Lowest level of a polyomino of 14 squares with free and hard walls

· A · · · ·
B C D E F G
H I J K L ·
M · N · · ·

In the union of these 14 unit squares, a particle has the energy ∫|∇ψ|² + ∮αψ², so that ∂ψ/∂n + αψ = 0 on the boundary. Here α = ∞ (hard, ψ = 0) along the bottom of I and the left of N; and α = 0 (free, or Neumann) on every other wall. Bound the lowest eigenvalue λ, in the continuum. Which shared edges matter most to the lower bound?

Bounds are rounded outwards (lower ones down, upper ones up). Gaps and losses come from the printed bounds.

Along a straight run of squares, the energy per unit probability is at least the lowest level of an interval with the same length and end coefficients.

direction | runs | length | α at the ends | level ≥
along x | A, M | 1 | 0, 0 | 0
along x | BCDEFG | 6 | 0, 0 | 0
along x | HIJKL | 5 | 0, 0 | 0
along x | N | 1 | 0, ∞ | 2.467
along y | ACI | 3 | 0, ∞ | 0.274
along y | BHM, DJN | 3 | 0, 0 | 0
along y | EK, FL | 2 | 0, 0 | 0
along y | G | 1 | 0, 0 | 0

No square's two runs are cheaper than B's, so slicing gives only λ ≥ 0.

From above, try a piecewise bilinear ψ with these corner values:

 ·  8  8  ·  ·  ·  ·
 5  6  8 11 15 19 20
 4  4  6 10 15 18 20
 2  0  0  7 15 17  ·
 1  1  0  2  ·  ·  ·

Summed over A to N, ∫|∇ψ|² = (16 + 16 + 48 + 88 + 124 + 76 + 16 + 64 + 160 + 312 + 276 + 40 + 10 + 184)/6 = 715/3 and ∫ψ² = (2032 + 820 + 1320 + 2800 + 5914 + 10138 + 13348 + 256 + 304 + 1344 + 5106 + 9526 + 40 + 268)/36 = 13304/9. So λ ≤ 2145/13304 ≤ 0.1613.

Hersch's method gives each shared edge its own number p, and adds p∫ψ² over that edge to the energy on one side and −p∫ψ² on the other, which changes nothing in total. Each square then separates into intervals with these Robin coefficients at their ends (α at walls), and λ is at least the lowest square's level. The table gives each interval's two coefficients and its ground state, with rounded constants and coordinates measured within the square, and adds up the exact levels, each rounded down.

square | x ends: ground state | y ends: ground state | level ≥
A | (0, 0): 1 | (0.13, 0): cos(0.353(1−y)) | 0.124
B | (0, −0.12): cosh(0.353x) | (0.27, 0): cos(0.497(1−y)) | −0.125 + 0.247 = 0.122
C | (0.12, −0.18): cosh(0.289x + 0.44) | (0.41, −0.13): cos(0.455y − 0.73) | −0.084 + 0.207 = 0.123
D | (0.18, −0.28): cosh(0.394x + 0.49) | (0.3, 0): cos(0.522(1−y)) | −0.156 + 0.272 = 0.116
E | (0.28, −0.21): sin(0.105x + 0.36) | (0.11, 0): cos(0.326(1−y)) | 0.010 + 0.106 = 0.116
F | (0.21, −0.13): cos(0.227x − 0.75) | (0.07, 0): cos(0.262(1−y)) | 0.051 + 0.068 = 0.119
G | (0.13, 0): cos(0.353(1−x)) | (0, 0): 1 | 0.124
H | (0, 0.66): cos(0.733x) | (−0.13, −0.27): cosh(0.648y − 0.20) | 0.537 − 0.420 = 0.117
I | (−0.66, −0.64): cosh(1.21(1−x) − 0.59) | (∞, −0.41): sin(1.26y) | −1.454 + 1.575 = 0.121
J | (0.64, −0.61): sinh(0.597x + 1.7) | (1.39, −0.3): sin(0.699y + 0.47) | −0.357 + 0.489 = 0.132
K | (0.61, −0.21): cos(0.489x − 0.89) | (0, −0.11): cosh(0.338y) | 0.239 − 0.115 = 0.124
L | (0.21, 0): cos(0.443(1−x)) | (0, −0.07): cosh(0.268y) | 0.196 − 0.072 = 0.124
M | (0, 0): 1 | (0, 0.13): cos(0.353y) | 0.124
N | (∞, 0): sin(πx/2) | (0, −1.39): cosh(1.53y) | 2.467 − 2.334 = 0.133

Hence λ ≥ 0.116, set by D and E. Subdividing tightens this. Each row below uses the optimal p on its grid for the lower bound, and Rayleigh–Ritz with piecewise biquadratic functions for the upper one. Graded parts grow as 1:3:5:… from both ends.

parts per side | numbers p | functions | lower | upper | gap/upper | time
1 | 17 | 74 | 0.122 | 0.146 | 16% | 10 ms
2 equal | 90 | 260 | 0.131 | 0.144 | 9.0% | 20 ms
4 graded | 404 | 968 | 0.1373 | 0.1421 | 3.4% | 50 ms
8 graded | 1704 | 3728 | 0.1398 | 0.1415 | 1.2% | 0.2 s
16 graded | 6992 | 14624 | 0.14069 | 0.14131 | 0.44% | 0.8 s

The undivided squares give 0.1225 with optimal p. Here one edge at a time is held at p = 0, a plain Neumann cut, and the others are re-optimized.

edge | size of its best p | λ ≥ | loss
A–C or F–G or H–M | 0.13 | 0 | 0.1225
J–K | 0.61 | 0.0829 | 0.0396
J–N | 1.39 | 0.0868 | 0.0357
H–I | 0.65 | 0.0978 | 0.0247
D–E | 0.28 | 0.1061 | 0.0164
K–L | 0.21 | 0.1074 | 0.0151
E–F | 0.20 | 0.1076 | 0.0149
I–J | 0.64 | 0.1139 | 0.0086
C–I | 0.41 | 0.1147 | 0.0078
D–J | 0.30 | 0.1156 | 0.0069
B–H | 0.26 | 0.1168 | 0.0057
C–D | 0.18 | 0.1169 | 0.0056
F–L | 0.08 | 0.1199 | 0.0026
E–K | 0.11 | 0.1208 | 0.0017

No other edge costs more than the last row. The largest p, 1.39 at J–N, isn't the most needed: its two squares hold 3.5% of the best trial state, and those of A–C hold 7.3%.